Two strictly correlated electrons in a triple dot

In continuous three-dimensional space, the density ρ is a sum of normalized Gaussians ∝ exp(−a|r − R|²) with centres R on the z axis: weight 0.5 with a = 1 at z = 0, weight 1 with a = 1 at z = 2 and weight 0.5 with a = 2 at z = 4. At distance d the two electrons repel with 1/d. V is the least mean repulsion of any plan, a joint distribution of their positions with density ρ.

Bounds on V are rounded outwards (lower ones down, upper ones up). Percentages come from the printed numbers.

Let s be the distance from the z axis. Each electron has ⟨z⟩ = 2, a variance of 2.44 in z, and ⟨s²⟩ = 0.875. The mean d² is at most 4(2.44 + 0.875), which would need a fixed centre of mass. As 1/d is falling and convex in d², V ≥ 0.274, which misses by 11% of V (in percentages, the best upper bound below stands for V). Independent electrons would repel by 0.593 (uncertified).

Putting them on opposite sides of the axis keeps ρ and maximizes d² = (z − z′)² + (s + s′)², which leaves a transport problem in the half-plane of (z, s). On a mesh, a plan that pairs cells gives an upper bound. A bilinear Kantorovich potential with u(r) + u(r′) ≤ 1/d everywhere gives V ≥ ∫ρu. Both allow for the curvature of 1/d, at most 2/d³, inside the cells, and for the density beyond the mesh.
cells | V ≥ | V ≤ | gap/V | time
18×6 | 0.269 | 0.313 | 14% | 0.2 s
30×10 | 0.3011 | 0.3096 | 2.8% | 0.4 s
48×16 | 0.30618 | 0.30848 | 0.75% | 2 s
72×24 | 0.30731 | 0.30818 | 0.28% | 16 s
108×36 | 0.30768 | 0.30804 | 0.12% | 210 s

Moving the dots, with their shapes fixed (72×24 cells):
centres | V ≥ | V ≤
0, 0.5, 1 | 0.4551 | 0.4569
0, 1, 2 | 0.4035 | 0.4049
0, 3, 6 | 0.2444 | 0.2451

The rest is uncertified, from the finest mesh. For an electron at a given z, the table has the density per unit length, the mean number to its left, its partner's mean position and distance, u on and off the axis, and half the Hartree potential on the axis, which an independent partner would give. Only the potentials' slopes are comparable.
z | per length | number to the left | partner's z | distance | u, s = 0 | u, s = 0.8 | ½v_H
−1 | 0.10 | 0.04 | 2.3 | 3.6 | 0.036 | 0.025 | 0.43
−0.5 | 0.22 | 0.12 | 2.6 | 3.5 | 0.076 | 0.064 | 0.52
0 | 0.29 | 0.25 | 3.1 | 3.5 | 0.113 | 0.102 | 0.59
0.5 | 0.28 | 0.40 | 3.4 | 3.4 | 0.152 | 0.139 | 0.65
1 | 0.31 | 0.54 | 3.6 | 3.2 | 0.195 | 0.178 | 0.72
1.5 | 0.47 | 0.73 | 3.7 | 3.0 | 0.243 | 0.221 | 0.78
2 | 0.57 | 1.00 | 1.1 | 3.3 | 0.287 | 0.254 | 0.81
2.5 | 0.44 | 1.26 | 0.3 | 3.2 | 0.250 | 0.228 | 0.79
3 | 0.26 | 1.43 | 0.4 | 3.3 | 0.209 | 0.191 | 0.74
3.5 | 0.30 | 1.56 | 0.5 | 3.4 | 0.172 | 0.155 | 0.73
4 | 0.41 | 1.75 | 1.0 | 3.3 | 0.134 | 0.115 | 0.71
4.5 | 0.24 | 1.92 | 1.6 | 3.2 | 0.089 | 0.070 | 0.60

The plan has a correlation coefficient of −0.53 along the axis and −0.87 across it. Its mean d² is 10.754, against the limit of 13.3, and d has mean 3.2687 and spread 0.26. With 1.43 electrons below z = 3, both lie on one side of it with probability 0.43; the least possible is 0.43, and independence gives 0.59.